Lowest level of a nonomino with free and repulsive walls

· · A B
C D E ·
F G H I

In the union of these 9 unit squares, a particle has the energy ∫|∇ψ|² + ∮αψ², so that ∂ψ/∂n + αψ = 0 on the boundary. Here α = 2 along the right of I and the right of B; and α = 0 (free, or Neumann) on every other wall. Bound the lowest eigenvalue λ, in the continuum. Then bound the probabilities of some well-occupied squares.

Bounds, including those on probabilities, are rounded outwards (lower ones down, upper ones up). Gaps and the probabilities' ranges come from the printed bounds.

A constant ψ gives λ ≤ (2×2)/9 = 4/9. Along a straight run of squares, the energy per unit probability is at least the lowest level of an interval with the same length and end coefficients.

direction | runs | length | α at the ends | level ≥
along x | AB | 2 | 0, 2 | 0.3997
along x | CDE | 3 | 0, 0 | 0
along x | FGHI | 4 | 0, 2 | 0.1221
along y | AEH | 3 | 0, 0 | 0
along y | B, I | 1 | 0, 0 | 0
along y | CF, DG | 2 | 0, 0 | 0

No square's two runs are cheaper than C's, so slicing gives only λ ≥ 0.

From above, try a piecewise bilinear ψ with these corner values:

 ·  · 10  8  3
17 16 12  9  3
17 16 13 10  3
17 16 14  9  3

Summed over A to I, ∫|∇ψ|² = (52 + 184 + 6 + 76 + 60 + 6 + 40 + 100 + 256)/6 = 130 and ∫ψ² = (3448 + 1282 + 9804 + 7348 + 4386 + 9804 + 7852 + 4810 + 1534)/36 = 4189/3. The integral of ψ² is 18 where α = 2. So λ ≤ 498/4189 ≤ 0.1189.

Hersch's method gives each shared edge its own number p, and adds p∫ψ² over that edge to the energy on one side and −p∫ψ² on the other, which changes nothing in total. Each square then separates into intervals with these Robin coefficients at their ends (α at walls), and λ is at least the lowest square's level. The table gives each interval's two coefficients and its ground state, with rounded constants and coordinates measured within the square, and adds up the exact levels, each rounded down.

square | x ends: ground state | y ends: ground state | level ≥
A | (0, 0.613): cos(0.711x) | (−0.351, 0): cosh(0.629(1−y)) | 0.5059 − 0.3962 = 0.1097
B | (−0.613, 2): sin(0.331(1−x) + 0.16) | (0, 0): 1 | 0.1098
C | (0, 0.117): cos(0.336x) | (−0.003, 0): cosh(0.0548(1−y)) | 0.1125 − 0.0031 = 0.1094
D | (−0.117, 0.29): cos(0.363x + 0.31) | (−0.022, 0): cosh(0.149(1−y)) | 0.1314 − 0.0222 = 0.1092
E | (−0.29, 0): cosh(0.566(1−x)) | (0.108, 0.351): cos(0.655y − 0.16) | −0.3204 + 0.4292 = 0.1088
F | (0, 0.11): cos(0.326x) | (0, 0.003): cos(0.0547y) | 0.1060 + 0.0029 = 0.1089
G | (−0.11, 0.225): cos(0.295x + 0.36) | (0, 0.022): cos(0.148y) | 0.0868 + 0.0218 = 0.1086
H | (−0.225, 0.613): cos(0.470x + 0.45) | (0, −0.108): cosh(0.335y) | 0.2210 − 0.1121 = 0.1089
I | (−0.613, 2): sin(0.331(1−x) + 0.16) | (0, 0): 1 | 0.1098

Hence λ ≥ 0.1086, set by G. Subdividing tightens this. Each row below uses the optimal p on its grid for the lower bound, and Rayleigh–Ritz with piecewise biquadratic functions for the upper one. Graded parts grow as 1:3:5:… from both ends.

parts per side | numbers p | functions | lower | upper | gap/upper | time
1 | 10 | 53 | 0.1092 | 0.1124 | 2.8% | 7 ms
2 equal | 56 | 177 | 0.1102 | 0.1120 | 1.6% | 10 ms
4 graded | 256 | 641 | 0.11121 | 0.11167 | 0.41% | 20 ms
8 graded | 1088 | 2433 | 0.11149 | 0.11162 | 0.12% | 60 ms
16 graded | 4480 | 9473 | 0.111574 | 0.111605 | 0.028% | 0.2 s

Add a potential ±v where the ground state has probability P. As a trial state it gives λ(±v) ≤ λ ± vP, so with λ ≤ 0.111605, Hersch's lower bounds on λ(+v) and λ(−v) confine P.

place | v | λ(+v) ≥ | λ(−v) ≥ | proved range of P | best trial state
F | 0.02 | 0.115391 | 0.107658 | 18.9% to 19.8% | 19.3%
C | 0.02 | 0.115367 | 0.107683 | 18.8% to 19.7% | 19.2%
G | 0.05 | 0.119229 | 0.103741 | 15.2% to 15.8% | 15.5%
D | 0.05 | 0.119040 | 0.103954 | 14.8% to 15.4% | 15.1%